Casimir bounds for Fe₉Ni₆ as a triangle between two hexagons

Sites 1, 3, 5, 7, 9, 11, 13, 14, 15 are Fe³⁺ (s = 5/2); sites 2, 4, 6, 8, 10, 12 are Ni²⁺ (s = 1). H = Σ J Sᵢ·Sⱼ over 24 bonds (model values, cm⁻¹):
J = 50 on 1–3, 1–5, 3–5, 7–9, 7–11, 9–11
J = 40 on 1–2, 2–13, 3–4, 4–14, 5–6, 6–15, 7–8, 8–13, 9–10, 10–14, 11–12, 12–15
J = 10 on 1–6, 2–3, 4–5, 7–12, 8–9, 10–11
Bound E₀, the lowest of its 7.3×10⁹ energies, by splitting H into solvable pieces.

Bounds, including those in the coupled state's steps, are rounded outwards (lower ones down, upper ones up). Gaps, the slack and its shares come from the printed numbers.

If H is a sum of pieces, E₀ is at least the sum of their lowest eigenvalues. S(A) sums the spins on the sites A, so S(A)² = Σ s(s+1) + 2Σ Sᵢ·Sⱼ. Two such spins of sizes a and b, coupled to c (written a ⊗ b → c), have S(A)·S(B) = [c(c+1) − a(a+1) − b(b+1)]/2. Images are under the 6 symmetries generated by (1 3 5)(2 4 6)(7 9 11)(8 10 12)(13 14 15) and (1 7)(2 8)(3 9)(4 10)(5 11)(6 12).

Minimizing each bond, E₀ ≥ −12×40×1×(5/2 + 1) − 6×50×(5/2)×(5/2 + 1) − 6×10×1×(5/2 + 1) = −4515. That would need S₁·S(2,3,5,6) = −2×3.5 − 2×8.75 = −24.5, below its minimum −20.

A star is a site with some of its neighbours. A linear program shares the couplings among stars:
  10 S₁·S(3,5,6) ≥ −10×(5/2)×(6 + 1) = −175 [6 images]
  15 S₁·S(3,5) ≥ −15×(5/2)×(5 + 1) = −225; likewise S₃·S(1,5), S₅·S(1,3), S₇·S(9,11), S₉·S(7,11) and S₁₁·S(7,9)
  40 S₂·S(1,13) ≥ −40×1×(5 + 1) = −240; likewise S₄·S(3,14), S₆·S(5,15), S₈·S(7,13), S₁₀·S(9,14) and S₁₂·S(11,15)
Pairs in several pieces get their full J: 2×15 + 2×10 = 50 on 1–3 (and pairs equivalent by symmetry). So E₀ ≥ −6×175 − 6×225 − 6×240 = −3840. No weights do better: ⟨Sᵢ·Sⱼ⟩ = −2.5 on 1–2, 1–6, 2–3, 3–4, 4–5, 5–6, 7–8, 7–12, 8–9, 9–10, 10–11, 11–12; −7.5 on 1–3, 1–5, 3–5, 7–9, 7–11, 9–11; −3.5 on 2–13, 4–14, 6–15, 8–13, 10–14, 12–15 obeys all such inequalities at this energy. But it makes S(1,3,5)² = 26.25 + 2×(−3×7.5) = −18.75, below its minimum 0.75.

Adding triangles:
  10 S₂·S(1,3,13) ≥ −10×1×(15/2 + 1) = −85 [6 images]
  25 S(1,3,5)² ≥ 25×(1/2)×(3/2) = 18.75; likewise S(7,9,11)²
  30 S₂·S(1,13) ≥ −30×1×(5 + 1) = −180; likewise S₄·S(3,14), S₆·S(5,15), S₈·S(7,13), S₁₀·S(9,14) and S₁₂·S(11,15)
Pairs in several pieces get their full J: 30 + 10 = 40 on 1–2, 2–13 (and pairs equivalent by symmetry). Subtract the squares' s(s+1) terms, 150×8.75 = 1312.5. So E₀ ≥ −6×85 + 2×18.75 − 6×180 − 1312.5 = −2865. Bicliques such as S(1,3)·S(2,5) gain nothing.

S(A)², S(B)² and S(A)·S(B) commute, so mixed pieces are solvable too, bonded or not:
  3.2 S(1,3)·S(2,5) + 2.4 S(1,3)² is least at 3 ⊗ 7/2 → 1/2: 3.2×(−13.5) + 2.4×12 = −14.4 [6 images]
  −1.4 S(1,3)·S(2,13) + 0.4 S(1,3)² + 0.9 S(2,13)² is least at 2 ⊗ 3/2 → 7/2: −1.4×3 + 0.4×6 + 0.9×3.75 = 1.575 [6 images]
  8.2 S₂·S(1,3,13) + 0.7 S(1,3,13)² is least at 1 ⊗ 11/2 → 9/2: 8.2×(−6.5) + 0.7×35.75 = −28.275 [6 images]
  18.3 S(1,3,5)² ≥ 18.3×(1/2)×(3/2) = 13.725; likewise S(7,9,11)²
  30 S₂·S(1,13) ≥ −30×1×(5 + 1) = −180; likewise S₄·S(3,14), S₆·S(5,15), S₈·S(7,13), S₁₀·S(9,14) and S₁₂·S(11,15)
Pairs in several pieces get their full J: 30 + 8.2 + 3.2 − 1.4 = 40 on 1–2; 36.6 + 4.8 + 2×3.2 + 1.4 + 0.8 = 50 on 1–3; 8.2 + 3.2 − 1.4 = 10 on 1–6; 1.4 − 1.4 = 0 on 1–13, 1–15; 30 + 8.2 + 1.8 = 40 on 2–13 (and pairs equivalent by symmetry). Subtract the squares' s(s+1) terms, 161.4×8.75 + 5.4×2 = 1423.05. So E₀ ≥ −6×14.4 + 6×1.575 − 6×28.275 + 2×13.725 − 6×180 − 1423.05 = −2722.2.

Any state's mean energy bounds E₀ from above. A collinear state with 2, 3, 6, 8, 9, 12, 14 down frustrates 1–5, 2–3, 4–5, 7–11, 8–9, 10–11 and gives −4×312.5 − 12×100 − 2×25 + 4×25 + 2×312.5 = −1775. In a coupled state Sᵢ acts as gᵢS(A) (projection theorem), with g = 1 at first. Joining A to B adds the energy K times the product S(A)·S(B), where K = Σ J gᵢgⱼ over the bonds between them:
  S₃ with S₅, 5/2 ⊗ 5/2 → 2: product (6 − 8.75 − 8.75)/2 = −5.75, K = 50, energy −287.5; g scales by 1/2 and 1/2.
  S₁ with S(3,5), 5/2 ⊗ 2 → 1/2: product (0.75 − 8.75 − 6)/2 = −7, K = 2×50×(1/2) = 50, energy −350; g scales by (8.75 − 7)/0.75 = 7/3 and −4/3.
  S(1,3,5) with S₁₃, 1/2 ⊗ 5/2 → 3: product (12 − 0.75 − 8.75)/2 = 1.25, K = 0, energy 0; g scales by (0.75 + 1.25)/12 = 1/6 and 5/6.
  S₆ with S₁₅, 1 ⊗ 5/2 → 3/2: product (3.75 − 2 − 8.75)/2 = −3.5, K = 40, energy −140; g scales by (2 − 3.5)/3.75 = −2/5 and 7/5.
  S₄ with S₁₄, 1 ⊗ 5/2 → 3/2: product (3.75 − 2 − 8.75)/2 = −3.5, K = 40, energy −140; g scales by (2 − 3.5)/3.75 = −2/5 and 7/5.
  S(1,3,5,13) with S₂, 3 ⊗ 1 → 2: product (6 − 12 − 2)/2 = −4, K = 40×(7/18) + 10×(−1/9) + 40×(5/6) = 430/9, energy −1720/9; g scales by (12 − 4)/6 = 4/3 and −1/3.
  S(4,14) with S₉, 3/2 ⊗ 5/2 → 4: product (20 − 3.75 − 8.75)/2 = 3.75, K = 0, energy 0; g scales by (3.75 + 3.75)/20 = 3/8 and 5/8.
  S(1,2,3,5,13) with S₇, 2 ⊗ 5/2 → 9/2: product (24.75 − 6 − 8.75)/2 = 5, K = 0, energy 0; g scales by (6 + 5)/24.75 = 4/9 and 5/9.
  S(1,2,3,5,7,13) with S₈, 9/2 ⊗ 1 → 7/2: product (15.75 − 24.75 − 2)/2 = −5.5, K = 40×(5/9) + 40×(40/81) = 3400/81, energy −18700/81; g scales by (24.75 − 5.5)/15.75 = 11/9 and −2/9.
  S(4,9,14) with S₁₀, 4 ⊗ 1 → 3: product (12 − 20 − 2)/2 = −5, K = 40×(5/8) + 40×(21/40) = 46, energy −230; g scales by (20 − 5)/12 = 5/4 and −1/4.
  S(6,15) with S₁₁, 3/2 ⊗ 5/2 → 4: product (20 − 3.75 − 8.75)/2 = 3.75, K = 0, energy 0; g scales by (3.75 + 3.75)/20 = 3/8 and 5/8.
  S(6,11,15) with S₁₂, 4 ⊗ 1 → 3: product (12 − 20 − 2)/2 = −5, K = 40×(5/8) + 40×(21/40) = 46, energy −230; g scales by (20 − 5)/12 = 5/4 and −1/4.
  S(1,2,3,5,7,8,13) with S(4,9,10,14), 7/2 ⊗ 3 → 7/2: product (15.75 − 15.75 − 12)/2 = −6, K = 40×(−3/16)×(−176/2187) + 10×(−3/16)×(−176/2187) + 50×(55/81)×(25/32) + 10×(−2/9)×(25/32) > 25.542, energy < −153.25; g scales by (15.75 − 6)/15.75 = 13/21 and 8/21.
  S(1…5,7,8,9,10,13,14) with S(6,11,12,15), 7/2 ⊗ 3 → 1/2: product (0.75 − 15.75 − 12)/2 = −13.5, K > 26.2971, energy < −355.01.
So E₀ ≤ −287.5 − 350 − 2×140 − 1720/9 − 18700/81 − 2×230 − 153.25 − 355.01 < −2307.7, with S = 1/2.

method | certified E₀ | relative gap to −2530.8
24 bonds | ≥ −4515.0 | 78%
+ 93 stars | ≥ −3840.0 | 52%
+ 8 triangles | ≥ −2865.0 | 13%
+ 6 bicliques | ≥ −2865.0 | 13%
26 pieces as above | ≥ −2722.2 | 7.6%
best mixed pieces found on pairs, ≤ 6 connected sites, stars or bicliques (0.3 s) | ≥ −2716.5 | 7.3%
SDP, ⟨O†O⟩ ≥ 0 for O linear in the spins (19 moments, <0.1 s) | ≥ −3221.5 | 27%
SDP, O quadratic (962 moments, 3 s) | ≥ −2566.1 | 1.4%
collinear | ≤ −1775.0 | 30%
coupled | ≤ −2307.7 | 8.8%
matrix-product state (80 multiplets kept, S = 1/2, 4 s) | ≤ −2530.8 | 0

Uncertified ⟨Sᵢ·Sⱼ⟩, averaged over images, in the matrix-product state (coupled state in brackets): −2.60 (−1.85) on 1–2, −4.03 (−3.92) on 1–3, 0.66 (0.71) on 1–6, −3.08 (−3.05) on 2–13. The last split's slack, −2530.8 + 2722.2 = 191.4, divides among its pieces by how far their means in that state (from unrounded correlations) exceed their minima:
piece | mean | minimum | share with images
30 S₂·S(1,13) | −170.2 | −180 | 31%
18.3 S(1,3,5)² | 38 | 13.725 | 25%
3.2 S(1,3)·S(2,5) + 2.4 S(1,3)² | −9.3 | −14.4 | 16%
8.2 S₂·S(1,3,13) + 0.7 S(1,3,13)² | −23.5 | −28.275 | 15%
−1.4 S(1,3)·S(2,13) + 0.4 S(1,3)² + 0.9 S(2,13)² | 5.7 | 1.575 | 13%